Local energies of the spin-(1, ½) Ising two-leg ladder with single-ion anisotropy and a field along x

Each cell n ∈ ℤ has spins aₙ and bₙ of lengths 1 and ½ (ħ = 1), and

H = Σₙ [−aᶻₙaᶻₙ₊₁ − bᶻₙbᶻₙ₊₁ + 2 [aᶻₙbᶻₙ + (aᶻₙ)²] − 0.75 (aˣₙ + bˣₙ)].

Bound the ground-state energy per cell, e, by Barta's inequality with Jastrow functions.

Bounds are rounded outwards (lower ones down, upper ones and ⟨H⟩ up). Gaps come from the printed bounds.

No off-diagonal element in the z basis is positive. The ground state is then nonnegative, so for any ψ > 0, e is an average of the local energy Hψ/ψ per cell over configurations, and at least its minimum. For spins of length s and z component m, put ψ = φ Π √binomial(2s, s + m). A step from m to m ± 1 then contributes s ∓ m in place of a square root. A pattern lists the sites in the order a₁, b₁, a₂, … and repeats. In patterns, +, 0 and − are m = 1, 0 and −1.

For φ = 1 the local energy is 0.625 on +↑, −1.375 on +↓, 0.125 on +↑+↓, 1.625 on +↑−↑, −0.375 on +↓0↑ and −0.875 on +↓0↓, and a search of all patterns finds nothing lower than −1.375.

For φ = Πₙ u^((aᶻₙ)²) v^(2 (aᶻₙbᶻₙ + bᶻₙaᶻₙ₊₁)), lowering aᶻₙ multiplies φ by u^(−2aᶻₙ + 1) v^(−2bᶻₙ₋₁ − 2bᶻₙ); lowering bᶻₙ, by v^(−2aᶻₙ − 2aᶻₙ₊₁) (with the values before the move).

pattern | local energy | at u = 5/8, v = 15/19
+↑ | 1.75 − 0.75u⁻¹v⁻² − 0.375v⁻⁴ | −1.1407
+↓ | −0.25 − 0.75u⁻¹v² − 0.375v⁴ | −1.1436
0↑ | −0.625 − 0.375(uv⁻² + uv²) | −1.14712
+↑+↓ | 1.25 − 0.75u⁻¹ − 0.1875(v⁻⁴ + v⁴) | −0.5055

Each piece of the local energy depends on at most three consecutive spins, so a configuration is a path through overlapping words, and the lowest is a cycle. The table shows a few, including the lowest from a search of them all, the pattern 0↑, so e ≥ −1.1472.

For φ = Πₙ u^((aᶻₙ)²) v^(2 aᶻₙbᶻₙ) w^(aᶻₙaᶻₙ₊₁ + 2 bᶻₙbᶻₙ₊₁) t^(2 bᶻₙaᶻₙ₊₁), lowering aᶻₙ multiplies φ by u^(−2aᶻₙ + 1) v^(−2bᶻₙ) w^(−aᶻₙ₋₁ − aᶻₙ₊₁) t^(−2bᶻₙ₋₁); lowering bᶻₙ, by v^(−2aᶻₙ) w^(−2bᶻₙ₋₁ − 2bᶻₙ₊₁) t^(−2aᶻₙ₊₁).

pattern | local energy | at u = 7/15, v = 8/11, w = 11/8, t = 6/7
+↑ | 1.75 − 0.75u⁻¹v⁻¹w⁻²t⁻¹ − 0.375v⁻²w⁻²t⁻² | −0.1241
+↓ | −0.25 − 0.75u⁻¹vw⁻²t − 0.375v²w⁻²t² | −0.8570
0↑ | −0.25 − 0.375(w⁻² + uv⁻¹t⁻¹ + uvt) | −0.8382
+↑+↓ | 1.25 − 0.375(u⁻¹v⁻¹w⁻²t + u⁻¹vw⁻²t⁻¹) − 0.1875(v⁻²w²t⁻² + v²w²t²) | −0.6615
+↑−↑ | 2.75 − 0.375(u⁻¹v⁻¹w²t⁻¹ + u⁻¹vw²t) − 0.1875(v⁻²w⁻²t² + v²w⁻²t⁻²) | −0.8434
+↓−↑ | 2.25 − 0.75u⁻¹vw²t⁻¹ − 0.375v²w²t⁻² | −0.8385

With words of five spins, the search finds no cycle below the pattern +↓, so e ≥ −0.8570.

A matrix-product state of bond dimension 32 gives e ≤ −0.724. Each row below optimizes one factor for every product of z components of its type and of even degree. Distances count places in the order above. The factors printed above were simplified, so a row of the same type can do better. A gap is the distance to −0.724 as a fraction of that bound's depth below the infinite-temperature energy of 4/3.

products | factors | e ≥ | gap | some lowest patterns | ⟨H⟩ in ψ | time
one site | 1 | −1.375 | 32% | +↓, 0↑ | −0.12499 | 0.01 s
pairs, distance ≤ 1 | 3 | −1.146 | 21% | +↑, +↓, 0↑ | −0.546 | 0.01 s
pairs, distance ≤ 2 | 5 | −0.840 | 5.6% | +↓, 0↑, 0↓ | −0.701 | 0.02 s
pairs, distance ≤ 3 | 7 | −0.839 | 5.6% | +↓, 0↑, 0↓ | −0.707 | 0.04 s
pairs, distance ≤ 4 | 9 | −0.807 | 4.0% | +↓, 0↑, 0↓ | −0.709 | 0.1 s
pairs, distance ≤ 5 | 11 | −0.807 | 4.0% | +↓, 0↑, 0↓ | not computed | 0.6 s
degree ≤ 4, distance ≤ 2 | 9 | −0.790 | 3.2% | +↓, 0↑, 0↓ | −0.713 | 0.04 s
degree ≤ 4, distance ≤ 3 | 19 | −0.781 | 2.8% | +↓, 0↑, 0↓ | −0.7176 | 0.4 s

So local energies and that state give −0.781 ≤ e ≤ −0.724. The lower bound comes from the optimized factors of the row “degree ≤ 4, distance ≤ 3”, by a separate certificate that is not printed. For comparison, locally translation-invariant density matrices on five spins give e ≥ −0.755 (0.06 s), a gap of 0.031, which is 1.8 times narrower than the 0.057 of local energies. Altogether, with those density matrices, −0.755 ≤ e ≤ −0.724.